Stability against breakup of charges (−1, −1, −2, +2, +1) of masses (3, 3, 3, 1.5, 1)

Five point charges move in continuous three-dimensional space, with H = Σ pᵢ²/2mᵢ + Σᵢ<ⱼ qᵢqⱼ/rᵢⱼ and ħ = 1. Particles 1 to 5 have charges −1, −1, −2, +2, +1 and masses 3, 3, 3, 1.5, 1. E is the bottom of the spectrum, at zero total momentum, with identical particles symmetric in space. Labels such as 14 name groups of particles. Is there a bound state, and by how much?

All bounds are rounded outwards (lower ones down, upper ones up). Percentages come from the printed numbers and, except the first trial function's, are rounded down.

By the HVZ theorem the continuum starts at the lowest breakup into two fragments. A trial energy proves binding only against lower bounds on those. A fragment with no attraction counts as 0, and a pair with attraction −g/r and ν = 1/mᵢ + 1/mⱼ has −g²/(2ν). Triples are bounded below by a verified local energy (Barta) or by their pairs, and quadruples by a splitting into triples. Upper bounds come from Gaussians or from their own breakups. Rounded outwards:
14, 24: g = 2, ν = 1, energy −2
15, 25: g = 1, ν = 4/3, energy −0.375
34: g = 4, ν = 1, energy −8
35: g = 2, ν = 4/3, energy −1.5
124: [−3.02716, −3.02260], at least 51% below its pair 14
125: [−0.40201, −0.40026], at least 6.7% below its pair 15
134, 234: [−8.01248, −8.00000], not shown to be below its pair 34
135, 235: [−1.50232, −1.50000], not shown to be below its pair 35
145, 245: [−2.00256, −2.00000], not shown to be below its pair 14
345: [−8.01256, −8.00000], not shown to be below its pair 34
1234: [−8.01401, −8.00000]
1235: [−1.50285, −1.50000]
1245: [−3.08610, −3.02260]
1345, 2345: [−8.43999, −8.37500]

The breakups, up to symmetry, are:
fragments | their charges | energy
125 + 34 | −1, 0 | [−8.40201, −8.40026]
134 + 25 | −1, 0 | [−8.38748, −8.37500]
1345 + 2 | 0, −1 | [−8.43999, −8.37500]
345 + 12 | +1, −2 | [−8.01256, −8.00000]
1234 + 5 | −2, +1 | [−8.01401, −8.00000]
124 + 35 | 0, −1 | [−4.52716, −4.52260]
135 + 24 | −2, +1 | [−3.50232, −3.50000]
1245 + 3 | +1, −2 | [−3.08610, −3.02260]
145 + 23 | +2, −3 | [−2.00256, −2.00000]
1235 + 4 | −3, +2 | [−1.50285, −1.50000]
123 + 45 | −4, +3 | 0
The threshold is in [−8.43999, −8.40026].

A first trial function is exp(−Σ aᵢⱼrᵢⱼ²), with a₁₄ = a₂₄ = 0.0076, a₁₅ = a₂₅ = 0.064, a₃₄ = 4.5, a₃₅ = 0.0043 and the rest zero. Its kinetic energy is (3/2)Σaν ≈ (3/2)(2 × 0.0076 × 1 + 2 × 0.064 × 4/3 + 4.5 × 1 + 0.0043 × 4/3) ≈ 7.04. Each ⟨1/r⟩ is √(8/(πΩ)), where Ω is the pair's resistance in a network of conductances aᵢⱼ: Ω₁₂ = 27.93, Ω₁₃ = Ω₂₃ = 58.77, Ω₁₄ = Ω₂₄ = 58.65, Ω₁₅ = Ω₂₅ = 14.60, Ω₃₄ = 0.2221, Ω₃₅ = 56.04, Ω₄₅ = 55.92. The potential energy is 0.3019 + 4 × 0.2082 − 4 × 0.2084 − 2 × 0.4176 − 4 × 3.386 − 2 × 0.2132 + 2 × 0.2134 ≈ −14.08. The total, about −7.04, is 17% short of −8.43999.

Sums of such Gaussians, symmetrized and with every aᵢⱼ locally optimized as a random search adds terms, under a growing cap on their widths, give in ball arithmetic the upper bounds U. Margins are relative, and rounded down.
Gaussians | U | margin below −8.43999 | below −8.40026 (no proof) | seconds
1 | −7.121 | −15.7% | −15.3% | 0.1
4 | −8.312 | −1.52% | −1.06% | 0.4
12 | −8.387 | −0.628% | −0.158% | 1
35 | −8.39921 | −0.484% | −0.0125% | 2.1
100 | −8.39997 | −0.475% | −0.00346% | 5.7
300 | −8.40009 | −0.473% | −0.00203% | 27

The best U stays 1.7×10⁻⁴ above the fragments' upper bound, with ⟨r₁₄⟩ = 67 in the last trial state. So no binding is found, though these bounds don't exclude it. A separate splitting of H into triples gives E ≥ −8.630, so the binding energy is at most 0.230.